Counting the bound states of the well e^(−r) + 4e^(−6r)

In the continuum in three dimensions, H = −∇² + V(r) (ħ = 1, mass ½), with V(r) = −120(e^(−r) + 4e^(−6r)). For E = 0, −10 and −30, limit the number N(ℓ) of levels below E with angular momentum ℓ, and the total Σ(2ℓ + 1)N(ℓ).

Limits and their constants are rounded outwards to the digits shown (lower ones down, upper ones up), before being turned into whole counts. The tables' limits and the percentages come from the printed numbers.

In t = ln r, N(ℓ) counts the levels of −d²/dt² − q below −λ², where λ = ℓ + ½ and q = r²(E − V). At E = 0, q = 120r²(1 + 4e^(−5r))e^(−r), which peaks at r ≈ 2.0. As q ≤ 64.98 ≤ 8.5², only ℓ ≤ 7 can count (Hardy). Each nodal interval needs its own share of ∫q₊^p dt, where q₊ = max(q, 0) (Bargmann for p = 1, otherwise Glaser–Martin–Grosse–Thirring):
∫q₊ dt = 400/3 ≈ 133.33, times 1/2, gives N ≤ 66.67/λ
∫q₊² dt = 41450000/7203 ≈ 5754.5, times 3/16, gives N ≤ 1079/λ³
∫q₊⁴ dt ≈ 1.6421×10⁷, times 945/8192, gives N ≤ 1895000/λ⁷
∫√q₊ dt ≈ 24.880, times 2/π, gives N ≤ 15.84, as V is monotonic (Calogero–Cohn)
Solvable wells in t, with y ∝ r^b, give both limits. Morse's c + A(2y − y²) has ⌈(√A − √(λ² − c))/|b| − ½⌉ levels. Pöschl and Teller's c + Ay/(1 + y)² has ⌈(√(A + b²/4) − 2√(λ² − c))/b − ½⌉ levels. A negative count means none. Interval arithmetic proves:
(a) Aimed at ℓ = 5, y = √(r/2) allows q ≥ −128.37 + 190(2y − y²), so N ≥ ⌈27.068 − 2√(λ² + 128.37)⌉.
(b) Aimed at ℓ = 0, y = r/2.2 allows q ≥ −1.9 + 63(2y − y²), so N ≥ ⌈7.437 − √(λ² + 1.9)⌉.
(c) Aimed at ℓ = 5, y = (r/1.9)^(5/2) allows q ≤ 19.3 + 192y/(1 + y)², so N ≤ ⌈5.066 − 4√(λ² − 19.3)/5⌉ for λ² > 19.3.
(d) Aimed at ℓ = 0, y = (r/1.7)^(3/2) allows q ≤ 272y/(1 + y)², so N ≤ ⌈10.507 − 4λ/3⌉.
The table has the three integral limits that depend on λ, which are to be rounded down, and the lettered ones, which are to be rounded up. Then come the range that all the limits prove, Calogero and Cohn's included, and the true N from a validated node count.
ℓ | p=1 | p=2 | p=4 | (a) | (b) | (c) | (d) | proved | N
0 | 133.4 | 8640 | 243000000 | 4.38 | 5.97 | none | 9.85 | 6–10 | 8
1 | 44.5 | 320 | 111000 | 4.21 | 5.39 | none | 8.51 | 6–9 | 7
2 | 26.7 | 69.1 | 3110 | 3.86 | 4.58 | none | 7.18 | 5–8 | 6
3 | 19.1 | 25.2 | 295 | 3.35 | 3.67 | none | 5.85 | 4–6 | 5
4 | 14.9 | 11.9 | 50.8 | 2.68 | 2.73 | 4.29 | 4.51 | 3–5 | 4
5 | 12.2 | 6.49 | 12.5 | 1.87 | 1.76 | 2.42 | 3.18 | 2–3 | 3
6 | 10.3 | 3.93 | 3.87 | 0.94 | 0.79 | 1.24 | 1.85 | 1–2 | 2
7 | 8.89 | 2.56 | 1.42 | −0.11 | −0.19 | 0.21 | 0.51 | 0–1 | 1
The total, 204, is bracketed by 6 + 18 + 25 + 28 + 27 + 22 + 13 = 139 and 10 + 27 + 40 + 42 + 45 + 33 + 26 + 15 = 238. For ℓ ≤ 7, Bargmann alone allows 1036, and all the integrals 459. Numerically, as λ rises from ½, N drops at λ ≈ 0.7031, 1.8464, 2.8436, 3.7611, 4.6596, 5.5981, 6.5787 and 7.5750. These have Σλ ≈ 33.5656 and Σλ³ ≈ 1078.83, which are 50% and 99.98% of their Lieb–Thirring limits, 66.67 and 1079.

At E = −10, q = 10r²(−1 + 12e^(−r) + 48e^(−6r)), which peaks at r ≈ 1.3 and vanishes at 2.48. As q ≤ 38.75 ≤ 6.5², only ℓ ≤ 5 can count. The integrals are about 67.610, 1764.6, 1774600 and 15.974, so N ≤ 33.81/λ, 330.9/λ³, 204800/λ⁷ and 10.17.
(a) Aimed at ℓ = 4, y = r/1.3 allows q ≥ −7.71 + 45(2y − y²), so N ≥ ⌈6.208 − √(λ² + 7.71)⌉.
(b) Aimed at ℓ = 0, y = r/1.2 allows q ≥ −2.18 + 36(2y − y²), so N ≥ ⌈5.500 − √(λ² + 2.18)⌉.
(c) Aimed at ℓ = 4, y = (r/1.2)³ allows q ≤ 15.14 + 104y/(1 + y)², so N ≤ ⌈2.936 − 2√(λ² − 15.14)/3⌉ for λ² > 15.14.
(d) Aimed at ℓ = 0, y = (r/1.3)^(3/4) allows q ≤ 39(2y − y²), so N ≤ ⌈7.827 − 4λ/3⌉.
ℓ | p=1 | p=2 | p=4 | (a) | (b) | (c) | (d) | proved | N
0 | 67.7 | 2650 | 26300000 | 3.38 | 3.94 | none | 7.17 | 4–8 | 5
1 | 22.6 | 98.1 | 12000 | 3.05 | 3.39 | none | 5.83 | 4–6 | 4
2 | 13.6 | 21.2 | 336 | 2.47 | 2.59 | none | 4.50 | 3–5 | 3
3 | 9.66 | 7.72 | 31.9 | 1.74 | 1.70 | none | 3.17 | 2–4 | 2
4 | 7.52 | 3.64 | 5.49 | 0.92 | 0.76 | 1.43 | 1.83 | 1–2 | 2
5 | 6.15 | 1.99 | 1.35 | 0.04 | −0.20 | 0.35 | 0.50 | 1 | 1
The total, 75, is bracketed by 4 + 12 + 15 + 14 + 9 + 11 = 65 and 8 + 18 + 25 + 28 + 18 + 11 = 108.

At E = −30, q = 30r²(−1 + 4e^(−r) + 16e^(−6r)), which peaks at r ≈ 0.72 and vanishes at 1.39. As q ≤ 18.04 ≤ 4.5², only ℓ ≤ 3 can count. The integrals are about 32.887, 429.03, 100720 and 10.870, so N ≤ 16.45/λ, 80.45/λ³, 11620/λ⁷ and 6.93.
(a) Aimed at ℓ = 0, y = r/0.66 allows q ≥ −2.23 + 20(2y − y²), so N ≥ ⌈3.972 − √(λ² + 2.23)⌉.
(b) Aimed at ℓ = 2, y = r/0.78 allows q ≤ 1.36 + 18(2y − y²), so N ≤ ⌈3.743 − √(λ² − 1.36)⌉ for λ² > 1.36.
(c) Aimed at ℓ = 0, y = r/0.84 allows q ≤ 0.13 + 21(2y − y²), so N ≤ ⌈4.083 − √(λ² − 0.13)⌉.
ℓ | p=1 | p=2 | p=4 | (a) | (b) | (c) | proved | N
0 | 32.9 | 644 | 1490000 | 2.39 | none | 3.74 | 3–4 | 3
1 | 10.97 | 23.9 | 681 | 1.85 | 2.80 | 2.63 | 2–3 | 3
2 | 6.58 | 5.15 | 19.1 | 1.05 | 1.54 | 1.61 | 2 | 2
3 | 4.70 | 1.88 | 1.81 | 0.16 | 0.45 | 0.61 | 1 | 1
The total, 29, is bracketed by 3 + 6 + 10 + 7 = 26 and 4 + 9 + 10 + 7 = 30.